Building Bazley's bound for ¹Σ⁺, ³Σ⁺ and ³Π in BeLiH⁶⁺ (line, R = 0.6 bohr)

Two electrons move in the continuum around fixed nuclei: Be, Li and H lie on a line in that order, with spacing R, where R = 0.6. In atomic units Ĥ = h₁ + h₂ + 1/r₁₂, with h = −∇²/2 − 4/r_Be − 3/r_Li − 1/r_H. Energies omit the nuclear repulsion, 3/0.6 + 12/0.6 + 4/1.2 ≈ 28.333. The point group is C∞v, of whose rotations about the z axis only multiples of 45° are used to sort the states. In each of the sectors ¹Σ⁺ (totally symmetric), ³Σ⁺ and ³Π (transforming like x), the levels are E₀ ≤ E₁ ≤ …, with each multiplet counted once. Which configurations carry the lower bound on E₀?

Bounds are rounded outwards (lower ones down, upper ones up). Gaps and percentages come from the printed numbers.

The states of h below −1.53 are counted by the eigenvalues above 1 of its Birman–Schwinger kernel. Expanding that in 1950 Sturmians, with a bound on the rest, shows that eigenvalue number 31 is at most 0.961, so there are only 30: 10×σ + 6×π + 3×δ + φ. Gaussian orbitals |i⟩ approximate those, and 3×σ + 2×π more, marked °, allow for correlation. Bounds on their residuals prove h ≥ Σ eᵢ|i⟩⟨i| − 1.53(1 − P), where P projects on all 37. These are the main ones used below, with their radius about the centre of charge, their mean inverse distance from each kind of centre (which shows where they sit) and their e:

orbital | √⟨r²⟩ | ⟨1/r_Be⟩ | ⟨1/r_Li⟩ | ⟨1/r_H⟩ | e
1σ | 0.471 | 3.52 | 2.43 | 1.05 | −14.600
2σ | 0.628 | 2.29 | 2.72 | 1.58 | −9.602
1π | 0.900 | 1.36 | 1.36 | 0.94 | −6.121
3σ | 1.22 | 1.10 | 1.23 | 1.07 | −5.277
4σ | 1.3 | 1.16 | 1.05 | 1.33 | −4.282
2π | 1.4 | 0.89 | 0.89 | 0.87 | −3.601
3π | 2.0 | 0.69 | 0.70 | 0.56 | −2.987
6σ | 2.4 | 0.58 | 0.63 | 0.55 | −2.659
7σ | 2.6 | 0.58 | 0.55 | 0.63 | −2.252
6π | 3.5 | 0.41 | 0.42 | 0.36 | −1.757
10σ | 4.0 | 0.36 | 0.38 | 0.34 | −1.601
11σ° | 1.4 | 3.02 | 1.70 | 1.45 | −0.813
7π° | 1.4 | 1.69 | 1.54 | 0.99 | −0.490
12σ° | 1.3 | 2.18 | 2.50 | 1.07 | −0.307
8π° | 1.6 | 1.59 | 1.61 | 0.86 | −0.151
13σ° | 1.6 | 2.05 | 2.59 | 1.10 | 0.350

Without repulsion a configuration has its bare energy, the sum of its e. A state with an electron outside P is only known to lie above −14.600 − 1.53 = −16.130, a ceiling on every bound from these orbitals. Bazley's projection restores part of the repulsion: by Cauchy–Schwarz, 1/r₁₂ is at least the operator that is (Q r₁₂ Q)⁻¹ on a set Q of configurations and 0 elsewhere, so that replacement lowers every level. A bound is set either by an eigenvalue of the matrix inside Q or by something left outside. Q starts from the lowest configuration. Each later step adds the lowest one outside if that holds the bound down, and otherwise the one that gains most at that step. The first few give a certificate: with their bare energies D on a diagonal and a rounded matrix M ≥ Q r₁₂ Q, completing squares in D + M⁻¹ − x leaves as many negative ones as there are eigenvalues below x. That is done with the exact M⁻¹ and shown rounded, without terms under 0.0005, and rounding M and x can leave it a little below the table's row for the same configurations. The conclusions use each table's last row, and not these short certificates.

¹Σ⁺ has 13·14/2 (σ⊗σ) + 8·9/2 (π⊗π) + 3·4/2 (δ⊗δ) + 1·2/2 (φ⊗φ) = 134 configurations. From above, 256 correlated Gaussians give −26.9452, which leaves 2.2548 to recover from bare (1σ)².

added to Q | its bare energy | bound set by | E₀ ≥ | recovered
(1σ)² | −14.600 − 14.600 = −29.200 | Q's matrix | −27.422 | 78.9%
(2σ)² | −9.602 − 9.602 = −19.204 | Q's matrix | −27.368 | 81.2%
1σ 3σ | −14.600 − 5.277 = −19.877 | Q's matrix | −27.326 | 83.1%
1σ 13σ° | −14.600 + 0.350 = −14.250 | Q's matrix | −27.306 | 84.0%
1σ 6σ | −14.600 − 2.659 = −17.259 | Q's matrix | −27.288 | 84.8%
1σ 10σ | −14.600 − 1.601 = −16.201 | Q's matrix | −27.270 | 85.6%
1σ 12σ° | −14.600 − 0.307 = −14.907 | Q's matrix | −27.259 | 86.1%
all 134 |  | Q's matrix | −27.104 | 93.0%

For the first three, with x = −27.33:

rows of M | rows of M⁻¹, to four decimals | diagonal of D + M⁻¹ − x
0.563  −0.123  −0.139 | 1.8836  0.2696  0.1965 | 0.0136
−0.123  0.788  0.098 | 0.2696  1.3207  −0.0768 | 9.4467
−0.139  0.098  1.198 | 0.1965  −0.0768  0.8638 | 8.3168

The quadratic form is about 9.447(v₂ + 0.029v₁ − 0.008v₃)² + 8.316(v₃ + 0.024v₁)² + 0.0012v₁². Outside Q nothing is below 1σ 2σ at −24.202, so E₀ ≥ −27.33, against the table's −27.326.

³Σ⁺ has 13·12/2 (σ⊗σ) + 8·7/2 (π⊗π) + 3·2/2 (δ⊗δ) = 109 configurations. From above, 256 correlated Gaussians give −22.8688, which leaves 1.3332 to recover from bare 1σ 2σ.

added to Q | its bare energy | bound set by | E₀ ≥ | recovered
1σ 2σ | −14.600 − 9.602 = −24.202 | Q's matrix | −23.031 | 87.8%
2σ 3σ | −9.602 − 5.277 = −14.879 | Q's matrix | −23.006 | 89.7%
1σ 4σ | −14.600 − 4.282 = −18.882 | Q's matrix | −22.994 | 90.6%
2σ 12σ° | −9.602 − 0.307 = −9.909 | Q's matrix | −22.987 | 91.1%
1σ 11σ° | −14.600 − 0.813 = −15.413 | Q's matrix | −22.981 | 91.6%
1σ 7σ | −14.600 − 2.252 = −16.852 | Q's matrix | −22.974 | 92.1%
1σ 3σ | −14.600 − 5.277 = −19.877 | Q's matrix | −22.969 | 92.5%
all 109 |  | Q's matrix | −22.904 | 97.4%

For the first three, with x = −22.997:

rows of M | rows of M⁻¹, to four decimals | diagonal of D + M⁻¹ − x
0.855  −0.163  −0.123 | 1.2108  0.1406  0.0999 | 0.0058
−0.163  1.322  0.115 | 0.1406  0.7785  −0.0544 | 8.8965
−0.123  0.115  1.329 | 0.0999  −0.0544  0.7664 | 4.8814

The quadratic form is about 8.896(v₂ + 0.016v₁ − 0.006v₃)² + 4.881(v₃ + 0.021v₁)² + 0.0015v₁². Outside Q nothing is below 1σ 3σ at −19.877, so E₀ ≥ −22.997, against the table's −22.994.

³Π has 13·8 (σ⊗π) + 8·3 (π⊗δ) + 3·1 (δ⊗φ) = 131 configurations. From above, 256 correlated Gaussians give −19.5521, which leaves 1.1689 to recover from bare 1σ 1π.

added to Q | its bare energy | bound set by | E₀ ≥ | recovered
1σ 1π | −14.600 − 6.121 = −20.721 | Q's matrix | −19.699 | 87.4%
1σ 3π | −14.600 − 2.987 = −17.587 | Q's matrix | −19.674 | 89.6%
1σ 8π° | −14.600 − 0.151 = −14.751 | Q's matrix | −19.662 | 90.6%
1σ 6π | −14.600 − 1.757 = −16.357 | Q's matrix | −19.647 | 91.9%
1π 3σ | −6.121 − 5.277 = −11.398 | Q's matrix | −19.635 | 92.9%
2σ 2π | −9.602 − 3.601 = −13.203 | Q's matrix | −19.630 | 93.3%
2σ 7π° | −9.602 − 0.490 = −10.092 | Q's matrix | −19.626 | 93.7%
all 131 |  | Q's matrix | −19.584 | 97.3%

For the first three, with x = −19.664:

rows of M | rows of M⁻¹, to four decimals | diagonal of D + M⁻¹ − x
0.979  −0.233  −0.100 | 1.0682  0.1467  0.1156 | 0.0112
−0.233  1.913  −0.274 | 0.1467  0.5595  0.1321 | 2.6365
−0.100  −0.274  1.272 | 0.1156  0.1321  0.8237 | 5.7367

The quadratic form is about 5.737(v₃ + 0.020v₁ + 0.023v₂)² + 2.633(v₂ + 0.055v₁)² + 0.0010v₁². Outside Q nothing is below 1σ 2π at −18.201, so E₀ ≥ −19.664, against the table's −19.662.

Taking out of the full Q every configuration with an orbital of one symmetry lowers the bounds by:

orbitals | ¹Σ⁺ | ³Σ⁺ | ³Π
σ | 2.096 (to bare (1σ)²) | 1.298 (to bare 1σ 2σ) | 1.137 (to bare 1σ 1π)
π | 0.056 | 0.011 | 1.137 (to bare 1σ 1π)
δ | 0.001 | under 0.001 | 0.006
φ | under 0.001 | unused | under 0.001

The full bounds took 24 s. In the vector that attains each (uncertified), the slack comes from the projected repulsion and from replacing h by e. Those two parts reach from the unrounded bound up to that vector's own true energy, and so need not add up to the gap to the Gaussians' upper bound. That gap is also given relative to the ionization energy (the ion's ground energy, from a separate trial function, less this level's upper bound: −14.594 + 26.945 = 12.351 for ¹Σ⁺, −14.594 + 22.868 = 8.274 for ³Σ⁺, −14.594 + 19.552 = 4.958 for ³Π).

sector | leading weights | true − projected repulsion | ⟨h₁ + h₂⟩ − bare | gap
¹Σ⁺ | (1σ)² 0.992, 1σ 2σ 0.0026, 1σ 3σ 0.0016 | 2.1859 − 2.0275 = 0.1584 | 0.0149 | 0.1588 (1.3%)
³Σ⁺ | 1σ 2σ 0.997, 1σ 4σ 0.00079, 1σ 3σ 0.00051 | 1.3022 − 1.2772 = 0.0250 | 0.0122 | 0.0352 (0.43%)
³Π | 1σ 1π 0.991, 1σ 3π 0.0052, 1σ 2π 0.00091 | 1.1294 − 1.1041 = 0.0253 | 0.0103 | 0.0319 (0.64%)